Temple and Schur bounds for Fe₃Cu₂ as a strip of 3 edge-sharing triangles

Sites 1, 3, 5 are Fe³⁺ (s = 5/2); sites 2, 4 are Cu²⁺ (s = 1/2). H = Σ J Sᵢ·Sⱼ over 7 bonds (model values, cm⁻¹):
J = 60 on 1–2, 3–4
J = 50 on 1–3, 2–3, 3–5
J = 40 on 2–4, 4–5
Bound E(S), the lowest energy of total spin S, and find the ground state's spin.

Bounds are rounded outwards (lower ones down, upper ones up), and the squared elements w and the terms of Schur's sum are rounded up. Errors and differences come from the printed numbers.

With S(…) summing spins, H is H₀ = 60 S₁·S₂ + 40 S₄·S₅ + 50 S(1,2,4,5)·S₃ plus V = 40 S₂·S₄ + 10 S₃·S₄. If S(1,2), S(4,5) and S(1,2,4,5) have spins a, b and c, H₀ has Kambe's levels ε = 30 a(a+1) + 20 b(b+1) − 25 c(c+1) + 25 S(S+1) − 693.75. Piece by piece,
  10 S₄·S(2,3) ≥ −10×(1/2)×(3 + 1) = −20
  30 S₂·S₄ ≥ −30×(1/2)×(1/2 + 1) = −22.5
Pairs in several pieces get their full J: 30 + 10 = 40 on 2–4. So V ≥ −20 − 22.5 = −42.5.

By Weyl, a sector's nth level is at least its nth ε − 42.5; ρ is this bound for n = 2. Its first Kambe state has ⟨H⟩ = η ≥ E, where each bond of V adds J × projection factors × the dot product of the groups it joins. V's squared elements w to other states follow from 6j symbols, and only nonzero ones are listed. Temple gives E ≥ η − Σw/(ρ − η) if η < ρ. The Schur complement gives E ≥ L if L < ρ and Σ w/(ε − 42.5 − L) ≤ η − L.

S = 5/2, 21 multiplets: (a, b, c) = (2, 3, 5) at ε = −805, (3, 2, 5) at −745, (2, 2, 4) at −675, (3, 3, 5) at −625, …
  η = −805 + 40×(−1/6)×(1/6)×6 + 10×(1/10)×(−15) = −2480/3, between −826.667 and −826.666, and ρ = −787.5.
  To (3, 2, 5) at −745: w = 40²×25/144 < 277.8
  To (2, 2, 4) at −675: w = 10²×275/432 < 63.66
  To (3, 3, 5) at −625: w = 40²×5/72 < 111.2
  To (2, 3, 4) at −555: w = 10²×11/216 < 5.093
  Temple: E ≥ −826.667 − 457.753/39.166 ≥ −838.36.
  Schur: L = −833.9 works, as 277.8/46.4 + 63.66/116.4 + 111.2/166.4 + 5.093/236.4 ≤ 5.988 + 0.547 + 0.669 + 0.022 = 7.226 ≤ 7.233.

S = 3/2, 16 multiplets: (a, b, c) = (2, 2, 4) at ε = −800, (2, 3, 4) at −680, (3, 2, 4) at −620, (2, 2, 3) at −600, …
  η = −800 + 40×(−1/6)×(−1/6)×4 + 10×(−1/12)×(−25/2) = −28265/36, between −785.1389 and −785.1388, and ρ = −722.5.
  To (2, 3, 4) at −680: w = (4×40 + 15×10)²×25/10368 < 231.73
  To (3, 2, 4) at −620: w = 40²×25/648 < 61.729
  To (2, 2, 3) at −600: w = 10²×15/448 < 3.3483
  To (3, 3, 4) at −500: w = 40²×55/1296 < 67.902
  To (2, 3, 3) at −480: w = 10²×5/896 < 0.55804
  Temple: E ≥ −785.1389 − 365.26734/62.6388 ≥ −790.98.
  Schur: L = −789.39 works, as 231.73/66.89 + 61.729/126.89 + 3.3483/146.89 + 67.902/246.89 + 0.55804/266.89 ≤ 3.4644 + 0.4865 + 0.0228 + 0.2751 + 0.0021 = 4.2509 ≤ 4.2511.

S = 7/2, 20 multiplets: (a, b, c) = (3, 3, 6) at ε = −750, (2, 3, 5) at −630, (3, 2, 5) at −570, (2, 2, 4) at −500, …
  η = −750 + 40×(1/6)×(1/6)×9 + 10×(1/12)×(−35/2) = −9055/12, between −754.584 and −754.583, and ρ = −672.5.
  To (3, 2, 5) at −570: w = 10²×2275/3168 < 71.82
  To (3, 3, 5) at −450: w = 10²×455/6336 < 7.182
  Temple: E ≥ −754.584 − 79.002/82.083 ≥ −755.55.
  Schur: L = −755.12 works, as 71.82/142.62 + 7.182/262.62 ≤ 0.504 + 0.028 = 0.532 ≤ 0.536.

Diagonalization certifies −830.7909 ≤ E(5/2) ≤ −830.7908. Errors from that upper end, relative to η − E ≈ −826.666 + 830.7908 = 4.1248, with Schur and Ritz keeping the lowest Kambe states exactly:
  Weyl: ≥ −847.5 (405%)
  Temple: ≥ −838.36 (184%)
  1 state: ≥ −833.9 (75%), ≤ −826.666 (100%)
  2 states: ≥ −831.10 (7.5%), ≤ −829.81 (24%)
  3 states: ≥ −830.92 (3.1%), ≤ −830.18 (15%)
  5 states: ≥ −830.7910 (<0.01%), ≤ −830.7903 (0.012%)
Second-order perturbation theory, −826.666 − 277.8/60 − 63.66/130 − 111.2/180 − 5.093/250 ≈ −832.42, is too low by 39% of η − E.

For other spins Weyl gives E(1/2) ≥ −717.5 from (2, 2, 3), E(9/2) ≥ −567.5 from (3, 3, 6), E(11/2) ≥ −292.5 from (3, 3, 6), and no less for the rest. So S = 5/2 is lowest, by between −789.39 + 830.7908 = 41.4008 and −785.1388 + 830.7909 = 45.6521 cm⁻¹.